An exciton in a square quantum well in a magnetic field

An electron and a hole with m_h/m_e = 1 lie between hard walls at z = 0 and 0.25. With p their relative momentum in the plane and r their distance, H = ½(p + A)² − 0.25∂²/∂z_e² − 0.25∂²/∂z_h² − 1/r, and A = 0.25(−y, x), in effective atomic units. In the continuum, enclose E, the lowest level with L_z = 0 that is even about the midplane, measured from 8π² + 0.25.

Bounds are rounded outwards (lower ones down, upper ones up), with the costs Δ rounded down, and θ and the lowest K up. Percentages come from the printed bounds, and the one after “at most” is rounded up.

With ρ the distance in the plane, 1/r ≤ 1/ρ, and dropping the diamagnetic term gives the two-dimensional level n = 1/2, E ≥ −2 − 0.25, the last term being B(L_z − 1)/2.

Subband n is sin(nπz/0.25). The next six pairs of electron and hole subbands of even parity, (2, 2), (1, 3), (3, 1), (3, 3), (2, 4) and (4, 2), cost 3, 4, 4, 8, 9 and 9 times 8π² more than the lowest, or at least Δ = 236, 315, 315, 631, 710 and 710. Hydrogen's ground state and the diamagnetic inequality give ⟨1/r⟩ ≤ √(2⟨K⟩) for the whole kinetic energy K. The ratio of that bound to K's excess over the threshold falls as K grows. So in the higher subbands it is greatest at their lowest K, about 317, where it's √634/236 ≤ θ = 0.11. So 0.89Δ is left after the attraction. Let V(ρ) be the elements of 1/r from the lowest subband, with V₁ the diagonal one. Keeping that subband alone, the planar well of depth V₁ bounds E from above. Completing a square with each higher subband's remaining cost gives the deeper well W = V₁ + ΣV²/(0.89Δ), which bounds it from below. The table shows three of the V. Its W sums five, unrounded, and charges the rest of the variance to the sixth Δ.
ρ | 1/ρ | V₁ | V to (2, 2) | V to (1, 3) | V to (3, 1) | variance of 1/r | W | 0.93/ρ + 0.17 + 0.03125ρ²
0.01 | 100 | 32.1 | 13 | −6.7 | −6.7 | 650 | 33.8 | 93.2
0.02 | 50.0 | 24.1 | 7.9 | −4.2 | −4.2 | 180 | 24.7 | 46.7
0.03 | 33.3 | 19.7 | 5.4 | −2.9 | −2.9 | 69 | 19.9 | 31.2
0.05 | 20.0 | 14.5 | 2.9 | −1.6 | −1.6 | 17 | 14.6 | 18.8
0.09 | 11.1 | 9.51 | 1.1 | −0.63 | −0.63 | 2.2 | 9.52 | 10.5
0.2 | 5.00 | 4.78 | 0.19 | −0.11 | −0.11 | 0.062 | 4.79 | 4.82
0.3 | 3.33 | 3.26 | 0.065 | −0.038 | −0.038 | 0.0073 | 3.26 | 3.27
0.5 | 2.00 | 1.98 | 0.015 | −0.0090 | −0.0090 | 4.1e-4 | 1.98 | 2.04
0.9 | 1.11 | 1.11 | 0.0027 | −0.0016 | −0.0016 | 1.3e-5 | 1.11 | 1.23
1 | 1.00 | 0.998 | 0.0020 | −0.0012 | −0.0012 | 6.9e-6 | 0.998 | 1.13
The last column is proved to exceed W, so E ≥ −0.25 − 0.17 − 0.93²/(2·0.5²) ≥ −2.15. The mean squared separation along z is 0.0625·(1/6 − 1/π²) ≈ 0.00408, so far out V₁ ≈ 1/ρ − 0.00204/ρ³.

Fine staircases put V₁'s level between −1.77769 and −1.77459, so E ≤ −1.77459. All the V² add up to the variance of 1/r in the lowest subband, so W's sum can stop after a few terms, with the remainder charged to the next Δ:
terms | next Δ | lower | gap/binding | seconds
0 | 236 | −1.78709 | 0.70% | 0.7
1 | 315 | −1.78538 | 0.61% | 0.6
2 | 315 | −1.78538 | 0.61% | 0.6
3 | 631 | −1.78339 | 0.50% | 0.8
5 | 710 | −1.78322 | 0.49% | 0.7
So one subband misses at most 0.49% of the binding energy, which is taken at the upper bound. The staircases' own error is 36% of the last gap.

The one-subband state has ⟨ρ⟩ ≈ 0.597 and ⟨V₁⟩ ≈ 2.82, and ⟨V²⟩/Δ is 0.54/236 ≈ 0.0023 for (2, 2), 0.15/315 ≈ 4.8e-4 for (1, 3), 0.15/315 ≈ 4.8e-4 for (3, 1), 0.22/631 ≈ 3.5e-4 for (3, 3) and 0.053/710 ≈ 7.5e-5 for (2, 4) (uncertified).

Scaling the width, with each E measured from its own subband:
width | θ | lower | upper | gap/binding
0.075 | 0.032 | −2.04870 | −2.04638 | 0.11%
0.15 | 0.064 | −1.91592 | −1.91126 | 0.24%
0.2 | 0.085 | −1.84472 | −1.83821 | 0.35%
0.25 | 0.11 | −1.78322 | −1.77459 | 0.49%
0.3 | 0.13 | −1.7293 | −1.7182 | 0.65%